Zero-range trimers of two identical ¹⁷³Yb fermions and one ⁶Li atom

Two identical ¹⁷³Yb fermions and one ⁶Li atom are at rest in the continuum, with orbital angular momentum L = 1. Units are such that ħ²/2m = 6/173 and 1. The ¹⁷³Yb–⁶Li pairs alone have zero-range s-wave forces, which act only while the third particle's wave number q is below Λ = 1. The scattering length is a = −30, −200, −3000, ∞, 1000, 100 or 10. Enclose the trimers' energies E = −B.

Bounds and ranges are rounded outwards (lower ends down, upper ends up), with λ rounded up. Percentage excesses and successive ratios come from the printed bounds.

Counting levels. Below the dimer threshold, the number of levels under −B equals the number of eigenvalues above 1 of the Skorniakov–Ter-Martirosian kernel K(q, q′) on 0 < q < Λ (Birman–Schwinger). With k = ħ²/2m, a pair ij and its spectator l have kinetic energy κp² + νq², where κ = kᵢ + kⱼ and ν = kₗ + kᵢkⱼ/κ, and d(q) is the pair's inverse scattering amplitude. Passing a particle k from a pair κ to a pair κ′ contributes w/(π sin φ) times the Legendre function Q₁(z) = z artanh(1/z) − 1, where sin φ = k/√(κκ′) and w counts the exchanges; the signs from Fermi statistics and from odd L cancel:
¹⁷³Yb–⁶Li has κ = 179/173 and ν ≈ 0.06820, so d(q) = √(0.06592q² + (173/179)B) − 1/a;
w = 1 and sin φ ≈ 0.9665 give K ≈ 0.3293 Q₁[((179/173)q² + (179/173)q′² + B)/(2qq′)]/√(d(q) d(q′)).
These decimals are rounded, and everything is calculated from the unrounded κ, ν and sin φ.

Scale invariance. At B = 1/a = 0 and without the cut-off, K multiplies q^(is − 1/2) by 2[s cosh(φs) − cot φ sinh(φs)]/[(1 + s²) sin 2φ sinh(πs/2)]. At s = 0 and φ ≈ 1.31115 this becomes 4(1 − φ cot φ)/(π sin 2φ), which is at most λ = 1.673. It falls to 1 at s₀ ∈ [1.64988, 1.64989], so when every a is infinite there is an Efimov tower, with energy ratios tending to exp(2π/s₀) ≈ 45.07. Since Q₁ is positive and falls as B grows, Schur's test rules out levels below −B if d(q) ≥ λq√(ν/κ) for all q < Λ. Take a = ∞. The worst q is Λ, so B ≤ κ(λΛ√(ν/κ) + 1/a)² − νΛ² ≤ 0.123.

Sharper tests. A trace of K² or K⁴ below 1 also excludes levels. For two-sided bounds, K is interpolated at n Gauss points on each of about 14 panels (more at shallower depths). Analyticity bounds the error in the Hilbert–Schmidt norm by a δ ∝ 3⁻ⁿ, and no eigenvalue moves by more. For the lowest level:
test | B ≥ | B ≤ | its excess over the best lower bound | time
Schur's test | – | 0.123 | 2896% | <0.01 s
tr K² < 1 | – | 0.00705 | 72% | 0.1 s
tr K⁴ < 1 | – | 0.00442 | 7.7% | 0.1 s
n = 7, δ ≈ 0.57 | – | – | skipped, as δ is large | 0.04 s
n = 10, δ ≈ 0.021 | 0.0035 | 0.0048 | 17% | 0.1 s
n = 14, δ ≈ 0.00026 | 0.004098 | 0.004114 | 0.20% | 0.3 s
n = 19, δ ≈ 1.1×10⁻⁶ | 0.00410568 | 0.00410576 | 0.0019% | 0.4 s
At that level K's largest eigenvalues in size are about 1.000, 0.481, 0.244, 0.132 and 0.074; all but the 1 are slack in the traces. As the depth below threshold shrinks, the three highest eigenvalues rise (uncertified; the trace runs over all, unrounded):
depth | first | second | third | tr K²
0.4 | 0.0670 | 0.00613 | 0.00071 | 0.004533
0.04 | 0.4737 | 0.1373 | 0.0471 | 0.2458
0.004 | 1.005 | 0.4853 | 0.2472 | 1.333
0.0004 | 1.307 | 0.8273 | 0.5126 | 2.846
4×10⁻⁵ | 1.455 | 1.074 | 0.7542 | 4.425
4×10⁻⁷ | 1.575 | 1.351 | 1.099 | 7.597
4×10⁻⁹ | 1.618 | 1.479 | 1.298 | 10.77

The spectrum, with n = 19 (14 for the last column) and up to five levels. Depths are measured from the threshold.
a | threshold B | depths of the levels | any other is shallower than
−30 | 0 | none found | 7×10⁻¹³
−200 | 0 | [0.003307, 0.003308] | 7×10⁻¹³
−3000 | 0 | [0.004051, 0.004052]; [7.927×10⁻⁵, 7.928×10⁻⁵]; [7.549×10⁻⁷, 7.553×10⁻⁷] | 7×10⁻¹³
∞ | 0 | [0.0041056, 0.0041058]; [8.8039×10⁻⁵, 8.8048×10⁻⁵]; [1.9517×10⁻⁶, 1.9522×10⁻⁶]; [4.3300×10⁻⁸, 4.3314×10⁻⁸]; [9.6062×10⁻¹⁰, 9.6106×10⁻¹⁰] | –
1000 | 1.035×10⁻⁶ | [0.004269, 0.004270]; [0.0001149, 0.0001150]; [6.189×10⁻⁶, 6.191×10⁻⁶]; [6.930×10⁻⁷, 6.932×10⁻⁷]; [4.299×10⁻⁸, 4.301×10⁻⁸] | –
100 | 0.0001035 | [0.005732, 0.005733]; [0.0003633, 0.0003634]; [4.260×10⁻⁵, 4.261×10⁻⁵]; [9.842×10⁻⁷, 9.846×10⁻⁷] | 1×10⁻⁸
10 | 0.01035 | [0.01805, 0.01806]; [0.001775, 0.001776] | 1×10⁻⁶
At a = ∞ successive ratios lie in [46.62, 46.64], [45.09, 45.12], [45.05, 45.09] and [45.05, 45.09], against the limit of about 45.07. At a = −200 and −3000 the trimer is Borromean, as no pair binds.